Free energy of the spin-½ XXZ model on the fluorite net with two types of bond at T = 5

The infinite fluorite net has sites A, B and C in each cell (x,y,z). With a bare letter meaning cell 0, the bonds of type 1 are the translates of A–B, A–B(−1,0,0), B–C and B–C(−1,0,0); those of type 2 are the translates of A–B(0,−1,0), A–B(0,0,−1), B–C(0,−1,0) and B–C(0,0,−1). Each site has Pauli matrices X, Y, Z, and H is the sum of XᵢXⱼ + YᵢYⱼ + (1/2) ZᵢZⱼ over bonds of type 1 and −(1/2) XᵢXⱼ − (1/2) YᵢYⱼ − (1/4) ZᵢZⱼ over bonds of type 2. Bound f = −T ln tr e^(−H/T) per site.

Bounds are rounded outwards (lower ones down, upper ones up). Gaps and their scale Δ come from the printed numbers, and Δ is rounded up.

Cover the lattice with copies of a tile of N sites. The product of their Gibbs states gives Nf ≤ −T ln tr e^(−H_tile/T) + ⟨cut bonds⟩ (Gibbs–Bogoliubov).

The tile 1 = A, 2 = B, 3 = C has these levels, with Sᶻ = ΣZᵢ/2.
Sᶻ = ±1/2: on ↑↑↓, ↑↓↑, ↓↑↑, [0, 2, 0; 2, −1, 2; 0, 2, 0] gives (−1 − √33)/2, 0, (−1 + √33)/2
Sᶻ = ±3/2: 1
The trace is 2e^(0.67446) + 2 + 2e^(−1/5) + 2e^(−0.4745) ≈ 8.8078, and the cut bonds average zero, so f ≤ −3.6260.

These are the bounds from the tiles found to keep the most squared coupling, with times that leave out that search.
N | bonds kept | f ≤ | time
3 | 2 of 8 | −3.6260 | <0.01 s
6 | 6 of 16 | −3.7042 | <0.01 s
9 | 10 of 24 | −3.7308 | 0.03 s
12 | 14 of 32 | −3.7433 | 0.9 s

Now order the sites by z, then y, then x, then letter. Give each a shield, a few earlier sites, and let h be its bonds to earlier sites. By strong subadditivity, f is at least the mean over sites of ⟨h⟩ − T[S(site and shield) − S(shield)]. Each term alone is at least −T ln λmax(R), where R is e^(−h/T) traced over the site.
A has the earlier neighbours B(−1,0,0), B(0,−1,0), B(0,0,−1), and R has eigenvalues 2.057 (×2), 2.100 (×2), 2.127 (×2), 2.293 (×2). Its shield then grows by C(−1,0,0), C(0,−1,0).
B has the earlier neighbours A, C(−1,0,0), C(0,−1,0), C(0,0,−1), and R spans 2.000 to 2.632. Its shield then grows by B(1,−1,0).
C has the earlier neighbour B, and R = 2.100. Its shield then grows by C(1,−1,0), C(1,0,−1), C(0,1,−1), B(1,1,−1).
So −(5/3) ln(2.293 × 2.632 × 2.100) gives f ≥ −4.24. The Markov entropy decomposition instead minimizes that mean over density matrices that agree wherever their images under H's symmetries overlap, with shields grown to k sites. Its gap to the best tiling's f ≤ −3.7433 is given relative to Δ = 0.435, the most that the best lower bound lets f lie below −T ln 2.
k | unknown averages | f ≥ | gap/Δ | time
1 | 59 | −4.0648 | 74% | 0.3 s
2 | 61 | −4.0071 | 61% | 0.2 s
3 | 69 | −4.0028 | 60% | 0.2 s
4 | 146 | −3.9548 | 49% | 0.3 s
5 | 745 | −3.8998 | 36% | 4 s

These are some uncertified averages in the density matrices that attain those bounds.
average | k = 1 | k = 2 | k = 5
⟨XX⟩ on A, B | −0.288 | −0.271 | −0.237
⟨ZZ⟩ on A, B | −0.114 | −0.125 | −0.128
⟨XX⟩ on A, B(0,−1,0) | 0.249 | 0.210 | 0.142
⟨ZZ⟩ on A, B(0,−1,0) | 0.009 | 0.022 | 0.033
⟨XX⟩ on B(−1,0,0), B(0,−1,0) | −0.545 | −0.515 | −0.155
⟨XX⟩ on B(0,−1,0), B(0,0,−1) | 0.567 | 0.556 | 0.469
⟨XX⟩ on A, C(−1,0,0) | 0.486 | 0.376 | 0.142
⟨XX⟩ on A, C(0,−1,0) | −0.531 | −0.411 | −0.108
⟨XX⟩ on C(−1,0,0), C(0,−1,0) | −0.531 | −0.159 | −0.085

With translations as the only lattice symmetry, k = 4 gives −3.9653. For comparison, the high-temperature series −T ln 2 − (15/8)T⁻¹ − (7/12)T⁻² + (159/128)T⁻³ is no bound. It is set beside the bounds on f here.
T | k = 4 ≥ | tiles ≤ | series
20 | −13.980 | −13.929 | −13.958
10 | −7.169 | −7.067 | −7.124
5 | −3.955 | −3.743 | −3.854
5/2 | −2.718 | −2.276 | −2.497
5/4 | −2.511 | −1.769 | −2.104